Temple's bound with a proved gap for a C₈H₈ hydrocarbon with one triangle in the Hubbard model

The molecule is C₈H₈, with the SMILES C=CC(=C)C1=CC1=C. Its eight carbons, numbered in that order, have one π orbital each, and the eight bonds are 1–2–3–4, 5–6–7–8, 3–5 and 5–7. The Hamiltonian is H = −t Σ hᵢⱼ + U Σ nᵢ↑nᵢ↓, where hᵢⱼ = Σσ (c†ᵢσ cⱼσ + h.c.) hops along a bond. Here t = 1 and U = 0.75, so energies are in units of t.

With eight π electrons and total spin 0, this finite lattice model has 1,764 multiplets, with energies E₀ ≤ E₁ ≤ …. We bound E₀ from both sides, using only products of the Hamiltonian with vectors.

Bounds are rounded outwards: lower ones (including Temple's ρ) down, and upper ones (the mean energies) up. Differences and percentages come from the printed numbers.

Temple's inequality says that a state with mean energy m and variance σ² gives E₀ ≥ m − σ²/(ρ − m), provided that m < ρ ≤ E₁. It follows from ⟨(H − E₀)(H − ρ)⟩ ≥ 0. A Ritz value for E₁ is an upper bound, so it can't serve as ρ. But the repulsion is positive, so no level Eⱼ falls as U grows, and at U = 0 all are known. The Hückel levels are −2.3920, −1.5739, −0.6852, −0.2715, 0.5010, 1, 1.4339 and 1.9877. Listing their occupations from the lowest up, the free singlets begin:

level | occupations | energy
E₀ | 2222 | −9.8452
E₁ | 22211 | −9.0727
E₂ | 22121 | −8.6590
E₃ | 222101 | −8.5737
E₄ | 22202 | −8.3002
E₅ | 221201 | −8.1600
E₆ | 2221001 | −8.1398
E₇ | 22112 | −7.8865
E₈ | 222011 | −7.8012
E₉ | 21221 | −7.7703
E₁₀ | 2212001 | −7.7261
E₁₁ | 22210001 | −7.5860

The free E₁ gives ρ = −9.073, but at U = 0.75 the best trial state has m = −8.3979646, which is above it. So start from E₁₁ ≥ −7.586 and raise U in steps, with the start and the steps planned from the numerical low spectrum up to the final U. Eⱼ ≥ x means that at most j levels lie below x, so finding i of them in a window under x leaves at most j − i below the window, there and at all larger U. Residuals verify each value to 10⁻⁴ (0.03 s in all, without the planning).

U | known | eigenvalues found below that | conclusion
0.05 | E₁₁ ≥ −7.586 | −7.6205, −7.6625, −7.6902, −7.78494 | E₇ ≥ −7.786
0.15 | E₇ ≥ −7.786 | −7.8200, −7.8399, −7.9700 | E₄ ≥ −7.971
0.3 | E₄ ≥ −7.971 | −7.9911, −8.0085 | E₂ ≥ −8.009
0.5 | E₂ ≥ −8.009 | −8.0964 | E₁ ≥ −8.097

So ρ = −8.097 is valid at U = 0.75, whereas such a chain from E₅ or E₇ is estimated to end near −8.38 or −8.19. The trial states are Lanczos vectors grown from the free ground singlet, which has Σ⟨nᵢ↑nᵢ↓⟩ = 0.253 + 0.248 + 0.258 + 0.231 + 0.185 + 0.168 + 0.199 + 0.525 = 2.067, and so m ≈ −9.8452 + 0.75×2.067. The tridiagonal matrix begins with −8.30, −3.35, −2.47, −0.46, 0.89 on its diagonal and 0.65, 2.08, 2.84, 4.02 beside it. Lehmann's bound is Temple's for the vector of the same Krylov space that makes it highest. Widths are shares of the 0.103 that m gains in all.

Lanczos steps | m ≥ E₀ | σ² | ρ − m | Temple | width | Lehmann | width
0 | −8.295 | 0.420 | 0.198 | −10.42 | 2063% | −10.42 | 2063%
1 | −8.378 | 0.0707 | 0.281 | −8.63 | 245% | −8.60 | 216%
2 | −8.392 | 0.0219 | 0.295 | −8.467 | 73% | −8.447 | 53%
3 | −8.396 | 0.00871 | 0.299 | −8.426 | 29% | −8.415 | 18%
4 | −8.3973 | 0.00277 | 0.3003 | −8.4066 | 9.0% | −8.4034 | 5.9%
6 | −8.39783 | 0.000447 | 0.30083 | −8.3994 | 1.5% | −8.39869 | 0.83%
8 | −8.39792457 | 0.000119 | 0.30092457 | −8.39833 | 0.39% | −8.39811 | 0.18%
10 | −8.397954 | 0.0000437 | 0.300954 | −8.39810 | 0.14% | −8.398010 | 0.054%
12 | −8.3979646 | 0.0000099 | 0.3009646 | −8.397998 | 0.032% | −8.397980 | 0.015%

Taking E₀ ≈ −8.3979646, after one step the upper bound is off by 0.020 and Temple's by 0.23. The inequality allows the admixed states to sit at ρ, 0.301 above E₀, while their typical excitation energy σ²/(m − E₀) is 0.0707/0.020 ≈ 3.5. The numerical E₁ ≈ −7.642 in place of ρ would narrow Temple's last bracket by a factor of 2.51. Temple's last bound is −8.397998, and Lehmann's best gives −8.397980 ≤ E₀ ≤ −8.3979646. This singlet is nondegenerate, with the next at least 0.3009646 higher.